A quantum Hall bilayer at total filling 1 of the n = 3 Landau level, with Yukawa repulsion

Spin-polarized electrons, half in each of two infinite planes, are confined to the n = 3 Landau level, at total filling ν = 1, with no tunnelling. Lengths are in magnetic lengths ℓ, and energies in e²/ℓ. The pair potential is v(r) = exp(−0.4r)/r, with transform v̂(k) = 2π/√(k² + 0.16). The level's form factor is F = 1 − (3/2)x + (3/8)x² − (1/48)x³, with x = k². Between the layers it is v_o = v(√(r² + d²)), for separations d = 0.5, 1.5 and 4. We bound ε, the least interaction energy per particle less the uniform mean field, in this projected model.

Bounds are rounded outwards: lower ones and their terms down, and upper ones (the trial states' energies) up. Gaps and percentages come from the printed numbers.

A particle has on average aₘ ≥ 0 partners of relative angular momentum m in its own layer, and bₘ ≥ 0 in the other. The guiding centres Rⱼ have three nonnegative structure factors s = ⟨|Σⱼσⱼ exp(ik·Rⱼ)|²⟩/N, averaged over angles. In s₊, σ = 1 and the mean density's peak is removed; in s₋, σ = ±1 by layer; and in sₓ, σ flips the layer. With [f] = ∫s f exp(−x/2) dx, x = k² and Laguerre's Lₘ(x),

aₘ = 1 − 2(−1)ᵐ + ([Lₘ]₊ + [Lₘ]₋)/2, bₘ = 1 + ([Lₘ]₊ − [Lₘ]₋)/2, [Lₘ]ₓ = (−1)ᵐ(2 − bₘ).

The last relation holds because swapping a pair's labels is, by the statistics, swapping its positions. Likewise aₘ = 0 for even m. With U_± = F²(v̂ ± v̂_o)/(8π), ε = ε₀ + ([U₊]₊ + [U₋]₋)/2, where ε₀ = −½∫(U₊ + U₋) exp(−x/2) dx = −0.24385, rounded down. Since s ≥ 0, any W ≤ U has [W] ≤ [U], and any Y ≥ 0 has [Y] ≥ 0. A certificate is a W whose moment the constraints bound from below. Interval arithmetic proves each inequality for all x > 0.

d = 0.5.
W₊ = 0.01735L₀ + 0.01075L₂ − 0.00005L₃ + 0.0097L₄ + 0.0011L₅ + 0.0168L₆ + 0.0015L₇ = 0.05715 − 0.17695x + 0.3633x²/2 − 0.43825x³/6 + 0.3197x⁴/24 − 0.1334x⁵/120 + 0.0273x⁶/720 − 0.0015x⁷/5040 ≤ U₊
W₋ = 0.01765L₀ + 0.01075L₂ + 0.00005L₃ + 0.0096L₄ + 0.0012L₅ + 0.0166L₆ + 0.0016L₇ = 0.05745 − 0.17685x + 0.3631x²/2 − 0.43845x³/6 + 0.3206x⁴/24 − 0.1344x⁵/120 + 0.0278x⁶/720 − 0.0016x⁷/5040 ≤ U₋
Y = 0.0003L₀ + 0.0001L₂ − 0.0001L₃ − 0.0001L₅ − 0.0001L₇ = 0.0001 + 0.0013x − 0.0033x²/2 + 0.0046x³/6 − 0.004x⁴/24 + 0.0022x⁵/120 − 0.0007x⁶/720 + 0.0001x⁷/5040 ≥ 0

x | 0.5 | 0.9 | 2.2 | 4.9 | 8 | 13.4
U₊ | 0.0597 | 0.0015 | 0.1190 | 0.0061 | 0.5907 | 0.2816
W₊ | 0.0058 | −0.0001 | 0.0283 | 0.0019 | 0.3203 | 0.1842
U₋ | 0.0120 | 0.0004 | 0.0436 | 0.0031 | 0.3623 | 0.2045
W₋ | 0.0061 | 0.0002 | 0.0285 | 0.0027 | 0.3189 | 0.1776
Y | 0.0004 | 0.0004 | 0.0001 | 0.0006 | 0.0023 | 0.0237

So [W₊]₊ + [W₋]₋ − [Y]ₓ = 0.2062 − 0.1143ν + 0.0001b₂ + 0.0001b₄ + 0.0023a₅ + 0.0002b₆ + 0.0031a₇, and ε ≥ −0.24385 + 0.04595 = −0.19790.

d = 1.5.
W₊ = 0.02005L₀ − 0.00005L₁ + 0.0125L₂ − 0.00005L₃ + 0.01065L₄ + 0.00145L₅ + 0.0187L₆ + 0.00215L₇ = 0.0654 − 0.2019x + 0.4164x²/2 − 0.5063x³/6 + 0.37365x⁴/24 − 0.1588x⁵/120 + 0.03375x⁶/720 − 0.00215x⁷/5040 ≤ U₊
W₋ = 0.02025L₀ + 0.00005L₁ + 0.0125L₂ + 0.00005L₃ + 0.01075L₄ + 0.00155L₅ + 0.0188L₆ + 0.00225L₇ = 0.0662 − 0.2045x + 0.4219x²/2 − 0.5133x³/6 + 0.37925x⁴/24 − 0.1616x⁵/120 + 0.03455x⁶/720 − 0.00225x⁷/5040 ≤ U₋
Y = 0.0002L₀ − 0.0001L₁ + 0.0001L₂ − 0.0001L₃ + 0.0001L₄ − 0.0001L₅ + 0.0001L₆ − 0.0001L₇ = 0.0001 + 0.0004x − 0.0012x²/2 + 0.0022x³/6 − 0.0024x⁴/24 + 0.0016x⁵/120 − 0.0006x⁶/720 + 0.0001x⁷/5040 ≥ 0

x | 0.5 | 0.8 | 1.6 | 4.8 | 4.9 | 6.5 | 13.1 | 13.2
U₊ | 0.04640 | 0.00027 | 0.05912 | 0.00215 | 0.00472 | 0.1863 | 0.08827 | 0.1300
W₊ | 0.00688 | −0.00012 | 0.01865 | 0.00199 | 0.00422 | 0.1385 | 0.07205 | 0.1126
U₋ | 0.02523 | 0.00017 | 0.04490 | 0.00200 | 0.00441 | 0.1787 | 0.08752 | 0.1290
W₋ | 0.00694 | −0.00015 | 0.01885 | 0.00148 | 0.00369 | 0.1381 | 0.05957 | 0.1003
Y | 0.00019 | 0.00019 | 0.00018 | 0.00061 | 0.00062 | 0.00112 | 0.02763 | 0.02871

So [W₊]₊ + [W₋]₋ − [Y]ₓ = 0.2318 − 0.1308ν + 0.0001b₂ + 0.003a₅ + 0.0044a₇, and ε ≥ −0.24385 + 0.05050 = −0.19335.

d = 4.
W₊ = 0.0201L₀ − 0.00005L₁ + 0.01245L₂ − 0.00005L₃ + 0.0107L₄ + 0.00145L₅ + 0.01875L₆ + 0.00215L₇ = 0.0655 − 0.2023x + 0.4174x²/2 − 0.5075x³/6 + 0.37445x⁴/24 − 0.1591x⁵/120 + 0.0338x⁶/720 − 0.00215x⁷/5040 ≤ U₊
W₋ = 0.0203L₀ + 0.00005L₁ + 0.01255L₂ + 0.00005L₃ + 0.0108L₄ + 0.00155L₅ + 0.01885L₆ + 0.00225L₇ = 0.0664 − 0.2051x + 0.423x²/2 − 0.5145x³/6 + 0.38005x⁴/24 − 0.1619x⁵/120 + 0.0346x⁶/720 − 0.00225x⁷/5040 ≤ U₋
Y = 0.0002L₀ − 0.0001L₁ + 0.0001L₂ − 0.0001L₃ + 0.0001L₄ − 0.0001L₅ + 0.0001L₆ − 0.0001L₇ = 0.0001 + 0.0004x − 0.0012x²/2 + 0.0022x³/6 − 0.0024x⁴/24 + 0.0016x⁵/120 − 0.0006x⁶/720 + 0.0001x⁷/5040 ≥ 0

x | 0.5 | 0.8 | 1.8 | 4.8 | 6.2 | 13.2
U₊ | 0.03720 | 0.00022 | 0.06593 | 0.00208 | 0.1311 | 0.1295
W₊ | 0.00689 | −0.00011 | 0.02456 | 0.00174 | 0.09909 | 0.1121
U₋ | 0.03442 | 0.00022 | 0.06544 | 0.00208 | 0.1311 | 0.1295
W₋ | 0.00695 | −0.00017 | 0.02473 | 0.00152 | 0.09935 | 0.1059
Y | 0.00019 | 0.00019 | 0.00019 | 0.00061 | 0.00094 | 0.02871

So [W₊]₊ + [W₋]₋ − [Y]ₓ = 0.2324 − 0.131ν + 0.003a₅ + 0.0044a₇, and ε ≥ −0.24385 + 0.05070 = −0.19315.

Upper bounds come from Hartree–Fock states. In a coherent one every electron is in the layers' even superposition, and in a staggered one each layer has its own shifted copy of the pattern.

State | d = 0.5 | d = 1.5 | d = 4
coherent uniform occupation | −0.1793 | −0.1474 | −0.1282
staggered stripes | −0.1702 (period 8.3) | −0.1686 (period 7.3) | −0.1684 (period 7.2)
staggered triangular Wigner crystal | −0.1559 | −0.1551 | −0.1549
staggered square Wigner crystal | −0.1555 | −0.1522 | −0.1516
staggered square crystal of 2-particle bubbles | −0.1578 | −0.1517 | −0.1498

Optimized lower bounds follow, first from the pair constraints up to a given m, and last with one group of them left out.

Constraints | d = 0.5 | d = 1.5 | d = 4 | Time
s ≥ 0 alone | −0.2439 | −0.2439 | −0.2439 | –
m ≤ 1 | −0.2439 | −0.2439 | −0.2439 | 0.08 s
m ≤ 3 | −0.2439 | −0.2439 | −0.2439 | 0.1 s
m ≤ 5 | −0.2439 | −0.2439 | −0.2439 | 0.1 s
m ≤ 7 | −0.1969 | −0.1922 | −0.1922 | 0.2 s
m ≤ 11 | −0.1956 | −0.1918 | −0.1918 | 0.4 s
m ≤ 15 | −0.1956 | −0.1917 | −0.1917 | 0.4 s
m ≤ 19 | −0.1955 | −0.1917 | −0.1916 | 0.6 s
m ≤ 19 without the statistics' zeros | −0.1963 | −0.1921 | −0.1920 | –
m ≤ 18 without aₘ ≥ 0 | −0.1955 | −0.1918 | −0.1918 | –
m ≤ 19 without bₘ ≥ 0 | −0.1960 | −0.1917 | −0.1916 | –
m ≤ 19 without sₓ ≥ 0 | −0.1958 | −0.1917 | −0.1916 | –

With gaps relative to the best trial energy:
At d = 0.5, −0.1955 ≤ ε ≤ −0.1793 (9.0%).
At d = 1.5, −0.1917 ≤ ε ≤ −0.1686 (14%), so the coherent uniform state (Halperin's 111) isn't the ground state.
At d = 4, −0.1916 ≤ ε ≤ −0.1684 (14%), so the coherent uniform state (Halperin's 111) isn't the ground state.

The first amplitudes at the relaxations' optima are uncertified, and 0 means under 0.0005.

m | 0 | 1 | 2 | 3 | 4 | 5 | 6 | 7
pseudopotential Vₘ in a layer | 0.224 | 0.116 | 0.133 | 0.0972 | 0.114 | 0.0888 | 0.112 | 0.0643
d = 0.5, Vₘ across | 0.161 | 0.106 | 0.0996 | 0.0863 | 0.0828 | 0.0746 | 0.0689 | 0.0546
d = 0.5, aₘ | 0 | 1.65 | 0 | 3.03 | 0 | 0 | 0 | 0.16
d = 0.5, bₘ | 0.15 | 1.80 | 0.37 | 1.38 | 0.04 | 3.47 | 0 | 3.26
d = 1.5, Vₘ across | 0.0891 | 0.0710 | 0.0624 | 0.0557 | 0.0502 | 0.0449 | 0.0396 | 0.0343
d = 1.5, aₘ | 0 | 1.70 | 0 | 2.80 | 0 | 0.12 | 0 | 0
d = 1.5, bₘ | 0.52 | 1.23 | 0.75 | 1.61 | 0.32 | 2.46 | 0 | 2.79
d = 4, Vₘ across | 0.0238 | 0.0213 | 0.0191 | 0.0173 | 0.0156 | 0.0141 | 0.0127 | 0.0115
d = 4, aₘ | 0 | 1.70 | 0 | 2.80 | 0 | 0.12 | 0 | 0
d = 4, bₘ | 0.33 | 1.09 | 0.84 | 1.88 | 0.58 | 1.83 | 1.18 | 2.08